An electron in a layer with an electric field and a magnetic field: hypervirial bounds

In effective atomic units, H = −½ d²/dz² + 0.25z + 0.125(z − 2)² acts in the 1D continuum region 0 < z < 4, with ψ = 0 on both walls. The electric force is 0.25, towards the left wall. A magnetic field B = 0.5 lies in the plane of the walls, and the momentum along them centres its parabola at z = 2. Use moments of the density to locate E, the lowest level, and its force on the wall at z = R = 4, meaning −∂E/∂R at fixed potential.

Bounds, including intermediate ones, are rounded outwards (lower ones down, upper ones up), and the e at which the search starts is rounded down. Gaps come from the printed numbers.

With z = 4x and e = 32E, u = ψ obeys −u″ + Qu = eu, where Q = 16 − 32x + 64x². Let ∫u² dx = 1 and w = u′(1)². For g(0) = 0, the commutator with g∂ + ∂g gives ⟨Dg⟩ = g(1)w, where Dg = ½g‴ + 2(e − Q)g′ − Q′g. So
  g = x: w = 2e − 32 + 96⟨x⟩ − 256⟨x²⟩
  g = x²: w = 4e⟨x⟩ − 64⟨x⟩ + 160⟨x²⟩ − 384⟨x³⟩
  g = x³: w = 6e⟨x²⟩ + 3 − 96⟨x²⟩ + 224⟨x³⟩ − 512⟨x⁴⟩
  g = x⁴: w = 8e⟨x³⟩ + 12⟨x⟩ − 128⟨x³⟩ + 288⟨x⁴⟩ − 640⟨x⁵⟩
  g = x⁵: w = 10e⟨x⁴⟩ + 30⟨x²⟩ − 160⟨x⁴⟩ + 352⟨x⁵⟩ − 768⟨x⁶⟩
  g = x⁶: w = 12e⟨x⁵⟩ + 60⟨x³⟩ − 192⟨x⁵⟩ + 416⟨x⁶⟩ − 896⟨x⁷⟩
  g = x⁷: w = 14e⟨x⁶⟩ + 105⟨x⁴⟩ − 224⟨x⁶⟩ + 480⟨x⁷⟩ − 1024⟨x⁸⟩
  g = x⁸: w = 16e⟨x⁷⟩ + 168⟨x⁵⟩ − 256⟨x⁷⟩ + 544⟨x⁸⟩ − 1152⟨x⁹⟩
If Dg > 0 inside and g(1) ≤ 0, the two sides have opposite signs, so no level has that e. Dg is linear in e, so checking two energies excludes all between. The windows below are placed knowing the levels, from local-energy bounds.

Since 0.5 − 0.25z + 0.125z² ≥ 0.375, and the lowest level without it is at least 0.3084, E ≥ 0.6834. The search therefore starts at e = 21.

g = 4x − 18x² − 13x³ + 108x⁴ − 131x⁵ + 50x⁶ has g(1) = 0 and
  Dg = e(8 − 72x − 78x² + 864x³ − 1310x⁴ + 600x⁵) − 167 + 2832x − 6586x² − 6824x³ + 58720x⁴ − 124832x⁵ + 121408x⁶ − 44800x⁷.
At e = 21 that is 1 + 1320x − 8224x² + 11320x³ + 31210x⁴ − 112232x⁵ + 121408x⁶ − 44800x⁷, which stays above 0.9 on 0 < x < 1, coming closest near x = 0.
At e = 23 that is 17 + 1176x − 8380x² + 13048x³ + 28590x⁴ − 111032x⁵ + 121408x⁶ − 44800x⁷, which stays above 0.39 on 0 < x < 1, coming closest near x = 0.39.
This excludes 21 ≤ e ≤ 23.

g = 3x − 2x² − 8x³ − 62x⁴ + 215x⁵ − 226x⁶ + 80x⁷ has g(1) = 0 and
  Dg = e(6 − 8x − 48x² − 496x³ + 2150x⁴ − 2712x⁵ + 1120x⁶) − 120 − 328x + 6130x² − 6648x³ − 39760x⁴ + 158752x⁵ − 277056x⁶ + 240896x⁷ − 81920x⁸.
At e = 23 that is 18 − 512x + 5026x² − 18056x³ + 9690x⁴ + 96376x⁵ − 251296x⁶ + 240896x⁷ − 81920x⁸, which stays above 0.54 on 0 < x < 1, coming closest near x = 0.09.
At e = 24.5 that is 27 − 524x + 4954x² − 18800x³ + 12915x⁴ + 92308x⁵ − 249616x⁶ + 240896x⁷ − 81920x⁸, which stays above 0.63 on 0 < x < 1, coming closest near x = 0.36.
This excludes 23 ≤ e ≤ 24.5.

g = −x − 25x² + 19x³ + 575x⁴ − 1929x⁵ + 2553x⁶ − 1558x⁷ + 366x⁸ has g(1) = 0 and
  Dg = e(−2 − 100x + 114x² + 4600x³ − 19290x⁴ + 30636x⁵ − 21812x⁶ + 5856x⁷) + 89 + 8404x − 63438x² + 93436x³ + 300922x⁴ − 1475696x⁵ + 2892512x⁶ − 3129024x⁷ + 1794496x⁸ − 421632x⁹.
At e = 32 that is 25 + 5204x − 59790x² + 240636x³ − 316358x⁴ − 495344x⁵ + 2194528x⁶ − 2941632x⁷ + 1794496x⁸ − 421632x⁹, which stays above 1.2 on 0 < x < 1, coming closest near x = 0.51.
At e = 44 that is 1 + 4004x − 58422x² + 295836x³ − 547838x⁴ − 127712x⁵ + 1932784x⁶ − 2871360x⁷ + 1794496x⁸ − 421632x⁹, which stays above 0.9 on 0 < x < 1, coming closest near x = 0.
This excludes 32 ≤ e ≤ 44.

Local-energy bounds show that the lowest level is the only one between e = 24.5 and 32, with the next Δ ≈ 33.2 higher. For each degree of g, linear programs extend chains of excluded windows inwards from those two values until the steps become small, each aimed part of the way to the known level and checked exactly. On what is left, any g with g(1) = 1 puts w between the extremes of Dg.
degree | new windows | e ≥ | e ≤ | gap/Δ | w ≥ | w ≤ | seconds
4 | 0 | 24.5 | 32.0 | 0.23 | 0 | 15 | 0.05
6 | 0 | 24.5 | 32.0 | 0.23 | 0 | 12 | 0.08
8 | 6 | 26.0 | 28.0 | 0.060 | 5.4 | 8.0 | 0.2
10 | 12 | 26.82 | 27.06 | 0.0072 | 6.79 | 7.06 | 0.3
12 | 14 | 26.916 | 26.947 | 9.3e-4 | 6.929 | 6.970 | 0.5
14 | 12 | 26.9318 | 26.9349 | 9.3e-5 | 6.9525 | 6.9553 | 0.5
The best of these give 0.841618 ≤ E ≤ 0.841716, and the force w/(2R³) = w/128 lies between 0.054316 and 0.054339.

The eigenfunction has e ≈ 26.933, ⟨x⟩ ≈ 0.4412 and ⟨x²⟩ ≈ 0.2237 (uncertified), so the first relation reads w ≈ 53.866 − 32.000 + 42.355 − 57.267 ≈ 6.95.